The order of the low levels of LiHeH₂⁵⁺ (line with spacings R, 2R and R, R = 1.25 bohr)

Two electrons move in the continuum around fixed nuclei: Li, He, H(1) and H(2) lie on a line in that order, with spacings R, 2R and R, where R = 1.25. In atomic units Ĥ = h₁ + h₂ + 1/r₁₂, with h = −∇²/2 − 3/r_Li − 2/r_He − 1/r_H(1) − 1/r_H(2). Energies omit the nuclear repulsion, 1/1.25 + 6/1.25 + 2/2.5 + 2/3.75 + 3/3.75 + 3/5 ≈ 8.333. The point group is C∞v, of whose rotations about the z axis only multiples of 45° are used to sort the states. Levels are numbered 1¹Σ⁺, 2¹Σ⁺, … in each sector. How much of their order can be proved?

Bounds are rounded outwards (lower ones down, upper ones up). Gaps come from the printed numbers.

The states of h below −1.08 are counted by the eigenvalues above 1 of its Birman–Schwinger kernel. Expanding that in 2024 Sturmians, with a bound on the rest, shows that eigenvalue number 32 is at most 0.98, so there are only 31: 11×σ + 6×π + 3×δ + φ. Gaussian orbitals |i⟩ approximate those, and 2×π + 4×σ more allow for correlation. Bounds on their residuals prove h ≥ Σ eᵢ|i⟩⟨i| − 1.08(1 − P), where P projects on all 39. These are the main ones used below, with their radius about the centre of charge, their mean inverse distance from each kind of centre (which shows where they sit) and their e:

orbital | √⟨r²⟩ | ⟨1/r_Li⟩ | ⟨1/r_He⟩ | ⟨1/r_H(1)⟩ | ⟨1/r_H(2)⟩ | e
1σ | 1.60 | 2.85 | 0.94 | 0.28 | 0.21 | −6.668
2σ | 1.01 | 1.09 | 2.09 | 0.38 | 0.26 | −4.672
1π | 1.78 | 0.85 | 0.78 | 0.30 | 0.22 | −2.934
3σ | 2.34 | 0.33 | 0.49 | 1.14 | 0.72 | −2.833
4σ | 2.5 | 0.75 | 0.55 | 0.34 | 0.29 | −2.482
5σ | 2.4 | 0.60 | 0.63 | 0.57 | 0.63 | −2.223

Without repulsion a configuration has its bare energy, the sum of its e. A state with an electron outside P is only known to lie above −6.668 − 1.08 = −7.748, a ceiling on every bound from these orbitals. Bazley's projection restores part of the repulsion: by Cauchy–Schwarz, 1/r₁₂ is at least the operator that is (Q r₁₂ Q)⁻¹ on a set Q of configurations and 0 elsewhere, so that replacement lowers every level. Here Q holds all 1521 products, and the true Ĥ in the same space gives upper bounds (40 s). Each gap is relative to the level's distance below the one-electron ion at −6.660.

level | leading configuration (uncertified) | its bare energy | lower | upper | gap
1¹Σ⁺ | (1σ)² 93% | −6.668 − 6.668 = −13.336 | −11.863 | −11.736 | 2.5%
1³Σ⁺ | 1σ 2σ 99% | −6.668 − 4.672 = −11.340 | −10.583 | −10.558 | 0.64%
2¹Σ⁺ | 1σ 2σ 91% | −6.668 − 4.672 = −11.340 | −10.298 | −10.195 | 2.9%
2³Σ⁺ | 1σ 3σ 96% | −6.668 − 2.833 = −9.501 | −9.197 | −9.185 | 0.48%
3¹Σ⁺ | 1σ 3σ 94% | −6.668 − 2.833 = −9.501 | −9.190 | −9.175 | 0.60%
1³Π | 1σ 1π 95% | −6.668 − 2.934 = −9.602 | −8.902 | −8.878 | 1.1%
1¹Π | 1σ 1π 91% | −6.668 − 2.934 = −9.602 | −8.839 | −8.797 | 2.0%
3³Σ⁺ | 1σ 4σ 76% | −6.668 − 2.482 = −9.150 | −8.611 | −8.594 | 0.88%
4¹Σ⁺ | 1σ 4σ 63% | −6.668 − 2.482 = −9.150 | −8.577 | −8.551 | 1.4%
4³Σ⁺ | 1σ 5σ 72% | −6.668 − 2.223 = −8.891 | −8.441 | −8.421 | 1.1%
5¹Σ⁺ | 1σ 5σ 62% | −6.668 − 2.223 = −8.891 | −8.396 | −8.353 | 2.5%

The same calculation puts every other level at −8.278 or above, so exactly 5·1 + 1·2 + 4·3 + 1·6 = 25 states lie lower, counting each level's spin and spatial degeneracy. The proved order is 1¹Σ⁺ < 1³Σ⁺ < 2¹Σ⁺ < {2³Σ⁺, 3¹Σ⁺} < 1³Π < 1¹Π < 3³Σ⁺ < 4¹Σ⁺ < 4³Σ⁺ < 5¹Σ⁺, with overlapping enclosures in braces. Repulsion puts 3¹Σ⁺ below 1¹Π, although 1σ 3σ starts 0.101 above 1σ 1π.

Separate Temple–Lehmann bounds with correlated Gaussians narrow 1¹Σ⁺ to [−11.7457632, −11.7457423], 1³Σ⁺ to [−10.5593463, −10.5593012], 2¹Σ⁺ to [−10.20498, −10.20467] and 1³Π to [−8.881539, −8.880835].

Where one configuration makes up at least half of both a triplet and a singlet of the same symmetry, the best of these enclosures test Hund's rule. The means are those of the pure configuration in each spin:

configuration | levels | ⟨r₁₂⟩ | ⟨1/r₁₂⟩ | singlet − triplet | lower level
1σ 2σ | 1³Σ⁺, 2¹Σ⁺ | 1.44, 1.21 | 0.787, 1.15 | [0.3543212, 0.3546763] | triplet
1σ 3σ | 2³Σ⁺, 3¹Σ⁺ | 3.50, 3.49 | 0.329, 0.347 | [−0.005, 0.022] | undecided
1σ 1π | 1³Π, 1¹Π | 1.55, 1.44 | 0.763, 0.904 | [0.041835, 0.084539] | triplet
1σ 4σ | 3³Σ⁺, 4¹Σ⁺ | 2.06, 2.02 | 0.608, 0.723 | [0.017, 0.060] | triplet
1σ 5σ | 4³Σ⁺, 5¹Σ⁺ | 2.85, 2.82 | 0.500, 0.584 | [0.025, 0.088] | triplet